⁴⁸V in the f7/2–p3/2 shell model with pairing and quadrupole forces

⁴⁸V is modelled as three protons and five neutrons outside an inert ⁴⁰Ca core, in the finite basis of the orbits 0f7/2 and 1p3/2 at ε = 0 and 2.1 MeV. They interact only through isovector pairing of time-reversed states, with G = 0.4 MeV (so that a J = 0 pair in one orbit gains (j + ½)G), and the force −0.12 MeV·(r₁r₂/b²)² P₂(cos θ₁₂) between distinct nucleons, for oscillator orbitals of length b. Bound the ground-state energy E, the lowest of 14,398 levels.

After allowing for any numerical error, bounds are rounded outwards (lower ones down, upper ones up). Gaps come from the printed numbers, and each set of other percentages is rounded to sum to 100%, counting any unlisted rest.

Diagonal elements of the interaction V, in MeV:
f7/2–f7/2, J = 0…7: −2.18, −0.47, −0.27, −0.03, 0.19, 0.30, 0.19, −0.27
f7/2–p3/2, J = 2…5: −0.33, 0.05, 0.49, −0.59 (T = 0) and −0.36, 0.18, 0.12, 0.27 (T = 1)
p3/2–p3/2, J = 0…3: −1.29, −0.10, 0.29, −0.10
Between J = 0 pairs in f7/2, p3/2, V ≈ [−2.18, −1.74; −1.74, −1.29].

Average over all determinants of protons (f7/2)³, neutrons (f7/2)⁵. Pair counts times means of the unrounded V, isospin 0 then 1, are 8.4375·(−0.0643) + 19.5625·0.0255 for f7/2–f7/2. With Σε = 0, this centroid gives E ≤ −0.04.

H is the sum over 28 pairs of V + (ε₁ + ε₂)/7, whose lowest eigenvalues, with their (J, T), are at least −3.328 (0, 1), −0.707 (1, 0), −0.587 (2, 1) and −0.576 (5, 0). So E ≥ 28·(−3.328) ≥ −93.19. By Yang's bound one pair state holds at most 8·18/(2·24) = 3 pairs, so filling the multiplets gives E ≥ 9·(−3.328) + 9·(−0.707) + 10·(−0.587) ≥ −42.19.

Minimizing ⟨H⟩ over two-body density matrices that obey necessary conditions gives a lower bound. Coupled to good angular momentum, the matrix has 30 entries, with ⟨T²⟩ ≥ 2. D, Q and G require ⟨O†O⟩ ≥ 0 for O = aa, a†a† and a†a, and T1 and T2 require ⟨O†O + OO†⟩ ≥ 0 for a†a†a† and a†a†a, in blocks labelled by the rank and isospin of O. Where a row's optimum clearly violates a block not yet imposed, one is named. The last row gives up isospin averaging, to fix exactly Z = 3 valence protons.
conditions | blocks, largest size | E ≥ | gap | violated eigenvalue | time
D | 12, 3 | −93.18 | 1132% | G(1, 0): −2.1 | 10 ms
DQ | 24, 3 | −93.18 | 1132% | G(1, 0): −2.1 | 20 ms
DG | 28, 4 | −16.15 | 113% | T2(9/2, 1/2): −0.14 | 40 ms
DQG | 40, 4 | −16.15 | 113% | T2(9/2, 1/2): −0.14 | 40 ms
+T1 | 58, 12 | −15.99 | 111% | T2(9/2, 1/2): −0.14 | 70 ms
+T2 | 79, 34 | −11.63 | 53% | – | 0.3 s
+sharp Z | 86, 68 | −10.59 | 40% | – | 2 s
From above, Hartree–Fock (0.2 s) gives −5.12 and diagonalization (14,398 states, 0.5 s) gives −7.60. So −10.59 ≤ E ≤ −7.60 MeV, with the lower bound from the +sharp Z row, whose own certificate isn't printed. Gaps to that upper bound are shares of 7.56 MeV, the trial state's gain below the centroid.

In the trial state, the DQG certificate's squares make up its gap of 8.55 MeV (D 49%, T² 26%, G 25%). Of its 16 G blocks, these matter most. Listed, from unrounded values, are the lowest eigenvalue at the DQ optimum, the MeV lost if the block is dropped, its squares' value in the trial state, and the main transitions in its leading square.
block | eigenvalue | loss | value | transitions
(1, 0) | −2.09 | 3.2 | 0.12 | 81% f7/2→f7/2, 19% p3/2→p3/2
(3, 0) | −2.09 | 1.9 | 0.39 | 46% f7/2→f7/2, 37% p3/2→f7/2, 16% f7/2→p3/2
(5, 0) | −2.09 | 1.2 | 0.42 | 45% p3/2→f7/2, 33% f7/2→f7/2, 22% f7/2→p3/2
(7, 0) | −2.09 | 0.43 | 0.16 | 100% f7/2→f7/2
(3, 1) | −0.46 | 0.17 | 0.57 | 46% p3/2→p3/2, 27% p3/2→f7/2, 17% f7/2→f7/2
(1, 1) | −0.46 | 0.11 | 0.44 | 53% p3/2→p3/2, 47% f7/2→f7/2
(4, 0) | −1.95 | 0.045 | 0.07 | 71% p3/2→f7/2, 28% f7/2→p3/2

The orbits' occupations (uncertified), and the number of pairs in the fullest J = 0 isotriplet, with I the total spin:
optimum | f7/2 | p3/2 | pairs | ⟨I²⟩
DQ | 5.57 | 2.43 | 28.00 | −581.4
DQG | 6.30 | 1.70 | 3.40 | 0.0
+T1 | 6.24 | 1.76 | 3.41 | 0.0
+T2 | 6.73 | 1.27 | 2.68 | 1.5
Hartree–Fock | 7.02 | 0.98 | 0.86 | 32.0
diagonalization | 7.05 | 0.95 | 2.58 | 0

The lowest level of each of these spins, with the same H, has these two lower bounds and upper bound:
I | DQG | +T2, proton number fixed exactly | E ≤
0 | −16.15 | −10.59 | −7.60
1 | −16.11 | −10.52 | −6.54
2 | −16.01 | −10.39 | −6.90
3 | −15.87 | −10.17 | −6.18
4 | −15.67 | −9.89 | −6.98
5 | −15.42 | −9.52 | −6.35
6 | −15.12 | −9.08 | −6.66
These figures can't order I = 1, 2, 3, 4, 5 or 6 against I = 0.